Relaxation rate of a facilitated spin chain with a softened constraint

In equilibrium the sites of an infinite chain independently hold 0 or 1, with probabilities 1/2 and 1/2. Site i is redrawn at rate 1 if all of {i − 1, i + 1} are 1, and at rate 1/100 otherwise. Bound the generator's gap Δ.

All bounds are rounded outwards (lower ones down, upper ones up). The percentage width comes from the printed bounds, as does the percentage after “at least”, which is rounded down.

Minus the generator is H = Σhᵢ, where hᵢ = g(1 − average over site i), and the rate g depends on the context, which is written with a dot for that site. Comparison with independent sites gives Δ ≥ 1/100.

On 2 free sites (in parentheses) between fixed ones, the nonzero blocks of H are
0(00,01,10,11)0: [[2,−1,−1,0], [−1,2,0,−1], [−1,0,2,−1], [0,−1,−1,2]]/200, eigenvalues 0, 1/100 (×2), 1/50
0(00,01,10,11)1 (and 1 more with this spectrum): [[2,−1,−1,0], [−1,2,0,−1], [−1,0,101,−100], [0,−1,−100,101]]/200, characteristic polynomial x(100x − 1)(20000x² − 20400x + 301), eigenvalues 0, 1/100, 0.0150, 1.01
1(00,01,10,11)1: [[2,−1,−1,0], [−1,101,0,−100], [−1,0,101,−100], [0,−100,−100,200]]/200, characteristic polynomial x(200x − 101)(200x² − 303x + 4), eigenvalues 0, 0.0133, 101/200, 1.50

On 3 free sites, the nonzero blocks of H are
0(000,001,010,011,100,101,110,111)0: [[3,−1,−1,0,−1,0,0,0], [−1,3,0,−1,0,−1,0,0], [−1,0,3,−1,0,0,−1,0], [0,−1,−1,3,0,0,0,−1], [−1,0,0,0,3,−1,−1,0], [0,−1,0,0,−1,102,0,−100], [0,0,−1,0,−1,0,3,−1], [0,0,0,−1,0,−100,−1,102]]/200, eigenvalues 0, 1/100 (×2), 0.0129, 1/50 (×2), 0.0270, …
0(000,001,010,011,100,101,110,111)1 (and 1 more with this spectrum): [[3,−1,−1,0,−1,0,0,0], [−1,3,0,−1,0,−1,0,0], [−1,0,102,−100,0,0,−1,0], [0,−1,−100,102,0,0,0,−1], [−1,0,0,0,3,−1,−1,0], [0,−1,0,0,−1,102,0,−100], [0,0,−1,0,−1,0,102,−100], [0,0,0,−1,0,−100,−100,201]]/200, eigenvalues 0, 1/100, 0.0126, 0.0169, 0.0237, …
1(000,001,010,011,100,101,110,111)1: [[3,−1,−1,0,−1,0,0,0], [−1,3,0,−1,0,−1,0,0], [−1,0,201,−100,0,0,−100,0], [0,−1,−100,201,0,0,0,−100], [−1,0,0,0,3,−1,−1,0], [0,−1,0,0,−1,102,0,−100], [0,0,−100,0,−1,0,201,−100], [0,0,0,−100,0,−100,−100,300]]/200, eigenvalues 0, 0.0124, 0.0150, 0.0226, 0.423, …

A short certificate, checked exactly, is M = {h₁,h₂} + ΣᵢΣ_P aᵢ(P) g(P) Pᵢ ≥ 0, where h = Σg(P) P, with one projector P for each context:
context | g | a₁, a₂ | g − Σa
0·0 | 1/100 | 0, 0 | 0.01
0·1 | 1/100 | 0.002, −0.002 | 0.01
1·0 | 1/100 | −0.002, 0.002 | 0.01
1·1 | 1 | 0.5, 0.49 | 0.01
The anticommutators have total weight 1 at distance 1, as in H², and farther terms commute and have products ≥ 0. So the translates of M add up to at most H² − 0.01H, and Δ ≥ 0.01.

Upper bounds. A test function Σₓe^(ikx)uₓ gives Δ ≤ f/S, its Dirichlet form over its variance, per site. Below, [w] is 1 where the string w occurs and 0 elsewhere. For u = [00] at k = 0, f sums probability × rate × |change|² over one direction of each move that contributes: 0(1→0)0 1/8 × 1/200 × 4; 0(1→0)1 1/8 × 1/200 × 1; 1(1→0)0 1/8 × 1/200 × 1. S is the Fourier sum of the covariances at all distances. The best few distinct bounds from each length of string, with k the best multiple of π/2 or π/3 for each u:
u | mean | covariance at distance 0, 1, … | k | S | f | Δ ≤
[0] | 1/2 | 1/4 | 0 | 1/4 | 103/1600 | 103/400
[00] | 1/4 | 3/16, 1/16 | 0 | 5/16 | 3/800 | 3/250
[11] | 1/4 | 3/16, 1/16 | π | 1/16 | 1/800 | 1/50
[000] | 1/8 | 7/64, 3/64, 1/64 | 0 | 15/64 | 11/3200 | 11/750
[001] | 1/8 | 7/64, −1/64, −1/64 | π/2 | 9/64 | 7/3200 | 7/450
[0000] | 1/16 | 15/256, 7/256, 3/256, 1/256 | 0 | 37/256 | 33/12800 | 33/1850
[00000] | 1/32 | 31/1024, 15/1024, 7/1024, 3/1024, … | 0 | 83/1024 | 89/51200 | 89/4150
[000001] | 1/64 | 63/4096, −1/4096, −1/4096, −1/4096, … | 0 | 53/4096 | 13/40960 | 13/530
Optimizing u on 2, 3, 7, 9 sites (2, 4, 64, 256 parameters, 0.6 s) gives Δ ≤ 0.01199, 0.0118713, 0.0118660, 0.0118660 at k = 0.

Lower bounds. Let εₘ be the least nonzero level of m consecutive terms with the worst fixed boundary. Terms more than 1 apart commute, so their products are ≥ 0, and ‖h‖ ≤ 1. Squaring the block and adding its translates, as Knabe did, then gives Δ ≥ (mεₘ − 1)/(m − 1), which no length below makes positive. More flexibly, a semidefinite program makes Σᵢⱼhᵢhⱼ/(m − |i − j|) − γΣhᵢ/m + Y⊗1 − 1⊗Y ≥ 0 on the block, where Y acts on the excited states of m − 1 terms, within each class of strings that they connect. Over all translates Y cancels and only distant products are missing, so H² ≥ γH and Δ ≥ γ.
m | largest matrix | εₘ ≥ | that boundary | unknowns in Y | γ | seconds
2 | 4 | 1/100 | 0…0 | 4 | 0.01145 | 0.03
3 | 8 | 1/100 | 0…0 | 24 | 0.011828 | 0.03
4 | 16 | 1/100 | 0…0 | 112 | 0.0118562 | 0.04
5 | 32 | 1/100 | 0…0 | 480 | 0.0118639 | 0.2
6 | 64 | 1/100 | 0…0 | 1984 | 0.0118655 | 3
7 | 128 | 0.0099999 | 0…0 | – | not run | 0.04
8 | 256 | 0.0099999 | 0…0 | – | not run | 0.2

What mattered at m = 6. Each version of that inequality is limited by a worst block state (uncertified), whose products at distance 0, 1, … add up to about the best γ, in units of its energy. With Y = 0 it has 50, ≈0, ≈0, ≈0, ≈0, 50% of its energy on successive terms (averaged over degenerate states), whereas Y forces equal shares.
version | % of its energy in the leading contexts | products by distance | γ
Y = 0 | 0·0: 50, 0·1: 25, 1·0: 25 | 0.0100, ≈0, ≈0, ≈0, ≈0, ≈0 | 0.00999
no products beyond distance 1 | 0·0: 50, 0·1: 25, 1·0: 25, the rest: <1 | 0.0110, 0.0005 | 0.01153
full | 0·0: 60, 0·1: 20, 1·0: 20, the rest: <1 | 0.0110, 0.0007, 0.0001, ≈0, ≈0, ≈0 | 0.0118655

So 0.0118655 ≤ Δ ≤ 0.0118660, a width of 0.0042% of the upper bound. The level ε₈ ≤ 0.0100001, with 50, ≈0, ≈0, ≈0, ≈0, ≈0, ≈0, 50% of its energy on successive terms (averaged over its degenerate states), lies at least 15% below Δ: the ends put it inside the bulk gap.